Effective mass along ∇x from the ground state's density, in an orthorhombic lattice with space group Pnma

In the infinite continuum, H = −∇² + (∇²√ρ)/√ρ has ground state √ρ, where

ρ = 1 + 0.4 C₁ + 0.4 C₂ + 0.2 C₃
C₁ = cos x cos z
C₂ = sin y sin z
C₃ = sin x sin 2z

The coordinates are the phases of the reciprocal basis vectors, in which ∇² = ∂x² + 1.5∂y² + 0.5∂z². For small k along ∇x the lowest band is φ|k|². Bound φ = m/m*, which is also a mean-field condensate's superfluid fraction at this density.

Bounds are rounded outwards (lower ones down, upper ones up). Percentages come from the printed numbers.

For periodic u, the state √ρ exp(iκ(x + u)) has energy κ²J, where J = ⟨ρ|∇(x + u)|²⟩ is a mean over the cell. The best u is exact to order κ², so φ = min J. Subdividing the cell proves 0.36 ≤ ρ ≤ 1.64, so φ ≥ 0.36. By Cauchy–Schwarz, any conserved current also gives a lower bound. A uniform one gives φ ≥ 1/⟨1/ρ⟩ ≥ 0.89, and straight streamlines (Leggett) the mean of each line's harmonic mean, φ ≥ 0.94. At fixed x, ρ averages to 1, so no u(x) improves on φ ≤ 1.

Any u has a residual r = ∇·ρ∇(x + u), and correcting it would lower J by exactly ⟨r (−∇·ρ∇)⁻¹ r⟩. Replacing ρ there by its extremes puts the minimum between J − R/0.36 and J − R/1.64, where R = ⟨r (−∇²)⁻¹ r⟩. These twelve waves are needed, with −∇²f = tf:

wave | t | mean square
f₁ = sin x cos z | 1.5 | 1/4
f₂ = cos x sin 2z | 3 | 1/4
f₃ = sin z | 0.5 | 1/2
f₄ = cos x sin y cos z | 3 | 1/8
f₅ = sin 2x | 4 | 1/2
f₆ = cos 2x sin z | 4.5 | 1/4
f₇ = sin x sin y sin 2z | 4.5 | 1/8
f₈ = sin 3z | 4.5 | 1/2
f₉ = sin 2x cos 2z | 6 | 1/4
f₁₀ = cos x sin y cos 3z | 7 | 1/8
f₁₁ = cos 2x sin 3z | 8.5 | 1/4
f₁₂ = sin 2x cos 4z | 12 | 1/4

∇x·∇C₁ = −f₁, ∇x·∇C₂ = 0 and ∇x·∇C₃ = f₂. So u = 0 has r = −0.4 f₁ + 0.2 f₂ and R = 0.4²×(1/4)/1.5 + 0.2²×(1/4)/3 ≈ 0.03000, giving 0.916 ≤ φ ≤ 0.982, which gains nothing from below. Next vary u in f₁ and f₂.

−∇·(C₁∇f₁) = (1/2) f₅ + (3/4) f₉
−∇·(C₂∇f₁) = f₇
−∇·(C₃∇f₁) = −(1/8) f₃ − (3/8) f₆ + (3/8) f₈ − (7/8) f₁₁
−∇·(C₁∇f₂) = (1/4) f₃ + (3/4) f₆ + (3/4) f₈ + (5/4) f₁₁
−∇·(C₂∇f₂) = f₄ − 2 f₁₀
−∇·(C₃∇f₂) = (1/2) f₅ − (3/2) f₁₂

With coefficients c₁ and c₂, J = 1 + 0.2 c₁ − 0.1 c₂ + 0.375 c₁² + 0.75 c₂². Near its minimum, u = −0.27 f₁ + 0.07 f₂ has J ≈ 0.97001 and
r = 0.005 f₁ − 0.01 f₂ − 0.01375 f₃ − 0.028 f₄ + 0.047 f₅ − 0.04125 f₆ + 0.108 f₇ − 0.00075 f₈ + 0.081 f₉ + 0.056 f₁₀ − 0.08225 f₁₁ + 0.021 f₁₂.
Then R ≈ 0.00147 (its largest parts being 22% from f₇, 19% from f₅ and 19% from f₉), so 0.9659 ≤ φ ≤ 0.9692. The best u has the symmetry of ∇x·∇ρ, and all such waves up to a cutoff give:

symmetrized waves in u | J ≤ | φ ≥ | φ ≤ | width/(1 − φ) | time
5 with t ≤ 3 | 0.9698 | 0.9664 | 0.9691 | 8.6% | 2 ms
12 with t ≤ 5.5 | 0.9691 | 0.9674 | 0.9688 | 4.4% | 1 ms
28 with t ≤ 10.5 | 0.96850 | 0.96835 | 0.96847 | 0.38% | 1 ms
63 with t ≤ 19 | 0.9684365 | 0.9684269 | 0.9684344 | 0.024% | 4 ms
139 with t ≤ 34 | 0.96843256 | 0.96843224 | 0.96843250 | 0.00082% | 4 ms

So 1.03259648 ≤ m*/m ≤ 1.03259677. Second order in ρ − 1 gives 1 − 0.03000, which is provably too high, by about 5.0% of 1 − φ. Along ∇y, φ lies in [0.9685, 0.9686], so that direction is lighter. Along ∇z, φ lies in [0.96848, 0.96849], so that direction is lighter.

Changing the modulation gives:

ρ | second order | certified φ
1 + 0.2 C₁ + 0.2 C₂ + 0.1 C₃ | 0.9925 | [0.9924, 0.9925]
1 + 0.4 C₂ + 0.2 C₃ | 0.9967 | [0.9965, 0.9966]
1 + 0.4 C₁ + 0.2 C₃ | 0.9700 | [0.9689, 0.9690]
1 + 0.4 C₁ + 0.4 C₂ | 0.9733 | [0.9723, 0.9724]